Bosons with three-body repulsion on the two-leg ladder at filling 1

Each site of the infinite two-leg ladder holds any number of bosons, n = b†b. A site has 2 leg bonds and 1 rung bond.
H = −Σ_leg K_ij − Σ_rung K_ij + Σ u_i, with K_ij = b_i†b_j + h.c. and u = −3n(n − 1) + 10n(n − 1)(n − 2).
Bound e, the lowest energy per site at mean density ⟨n⟩ = 1.

Bounds and percentage ranges are rounded outwards (lower ends down, upper ends up). Gaps and other percentages come from the printed numbers.

Anderson's bound writes H as a sum of overlapping cluster Hamiltonians h, each at least its lowest level. A chemical potential handles the density: replacing u by v = u + 3n shifts e by 3. Each h conserves N = Σ n, so small N can be diagonalized (levels at or near the minimum are rounded down, to certified floors). For the tail of large N, h is bounded by a sum of one-site floors, since ±K_ij ≤ n_i + n_j.
A leg bond has h = −K₁₂ + (1/3)(v₁ + v₂). On |1, 1⟩, |2, 0⟩ (symmetrized) it is [2, −2; −2, 0]. For N = 0…4 the lowest levels are 0, 0, −1.2361, −1.165, −0.645. For whole n the floor is (10/3)n³ − 11n² + (23/3)n ≥ 20n − 46 on each end, so h ≥ 20N − 92, which is at least 8 from N = 5 on.
A rung bond has the same h as a leg bond.
So e ≥ −3 − 1.2361 + 1/2 × (−1.2361) ≥ −4.855.

For the star of bonds around a site, let h be 0.53u + 2n at the centre, plus the mean of 0.31u + 1.26n − K over its 2 leg neighbours, plus 0.16u + 0.63n − 0.5K for its rung neighbour. For N = 0…8 the lowest levels are 0, 0.211, −0.265, −0.314, −0.4259, −0.353, −0.278, 0.286, 1.134. For whole n the floor is 5.3n³ − 17.49n² + 12.69n ≥ 8n − 18.18 on the centre, 1.55n³ − 5.115n² + 3.695n ≥ 8n − 17.1 on each of 2 tips and 1.6n³ − 5.28n² + 3.81n ≥ 8n − 16.89 on one tip, so h ≥ 8N − 69.27, which is at least 2.73 from N = 9 on. The stars add up to H with u replaced by u + 3.89n, so e ≥ −3.89 − 0.4259 ≥ −4.316.

Trial states bound e from above. The best Gutzwiller product of one-site states that was found has probabilities P(0), P(1), … ≈ 0.338, 0.327, 0.333, 0.002, <0.001, … with |⟨b⟩| = 0.84. From its unrounded amplitudes, on-site energy −1.9125 and hopping −2.1416 give e ≤ −4.054. Products of clusters of 2 sites, holding all the rung bonds, give −4.080. Matrix-product states of bond dimension 2, 4, 8 and 12 give −4.123, −4.151, −4.160 and −4.162.

In the table, a cluster's bonds first have equal weights within a class, each with its share of its ends. Then each u, n and bond gets its own weight. The chemical potential is optimized for every entry. Sectors up to the listed N are certified one by one, on symmetric states, which hold the lowest level by Perron–Frobenius. A double star is a bond and every bond that touches it. 'With all neighbours' adds every adjacent site, and all bonds among them. Gaps from the reweighted bounds to −4.162 are relative to T = 2.25, the size of the hopping energy in the matrix-product state.
clusters | sites | N ≤ | states in the largest sector | e ≥ (equal) | e ≥ (reweighted) | gap | seconds
bonds | 2, 2 | 24 | 13 | −4.855 | −4.855 | 31% | 0.2
stars | 4 | 10 | 161 | −4.317 | −4.316 | 6.8% | 0.2
4-rings | 4 | 10 | 76 | −4.386 | −4.386 | 10% | 0.05
double stars | 6, 6 | 15 | 7752 | −4.256 | −4.239 | 3.4% | 4
two 4-rings on one bond | 6 | 15 | 3936 | −4.248 | −4.235 | 3.2% | 1
bonds with all neighbours | 6, 6 | 15 | 7752 | −4.251 | −4.234 | 3.2% | 4

Once averaged over the lattice's symmetries, a state has the same ⟨n⟩, ⟨u⟩ and ⟨K⟩ throughout each class, and reweighting exploits that. The optimum of the equally weighted bonds with all neighbours has these uncertified averages:
part | averages | its best share of the class's u or K
α: 2 sites of degree 3 | ⟨n⟩ = 1.00, ⟨u⟩ = −1.937 | 0.31
β: 2 sites of degree 1 | ⟨n⟩ = 1.00, ⟨u⟩ = −1.942 | 0.07
γ: 2 sites of degree 2 | ⟨n⟩ = 1.00, ⟨u⟩ = −1.960 | 0.11
1 leg bond α–α | ⟨K⟩ = 1.44 | 0.23
2 leg bonds α–β | ⟨K⟩ = 1.62 | 0.22
2 rung bonds α–γ | ⟨K⟩ = 1.44 | 0.47
1 leg bond γ–γ | ⟨K⟩ = 1.63 | 0.05
δ: 2 sites of degree 3 | ⟨n⟩ = 1.00, ⟨u⟩ = −1.928 | 0.30
ε: 4 sites of degree 2 | ⟨n⟩ = 1.00, ⟨u⟩ = −1.930 | 0.21
1 rung bond δ–δ | ⟨K⟩ = 1.47 | 0.40
4 leg bonds δ–ε | ⟨K⟩ = 1.54 | 0.50
2 rung bonds ε–ε | ⟨K⟩ = 1.58 | 0.13
After reweighting, ⟨u⟩ = −1.924 to −1.923 on sites, ⟨K⟩ = 1.55 on leg bonds and ⟨K⟩ = 1.52 on rung bonds. Leaving the weights of n, of u or of the bonds unoptimized gives −4.242, −4.242 or −4.251. With all weights free, also making equivalent sites agree on every P(n) up to n = 4 adds nothing visible. Thus −4.234 ≤ e ≤ −4.162, and the Gutzwiller bound is too high by 4.8% to 8.0% of T.

With the hopping scaled by s, using reweighted two 4-rings on one bond:
s | e ≥ | Gutzwiller e ≤ | its largest |⟨b⟩|
1/4 | −3.054 | −2.999 | 0
1/2 | −3.264 | −3.129 | 0.66
3/4 | −3.689 | −3.544 | 0.80
5/4 | −4.831 | −4.606 | 0.87
3/2 | −5.454 | −5.184 | 0.89
2 | −6.745 | −6.390 | 0.91
As e is concave in s, the true hopping energy at s = 1 is at least (−6.745 + 4.162)/1 = −2.583 and at most (−4.162 + 3.689)/0.25 = −1.892.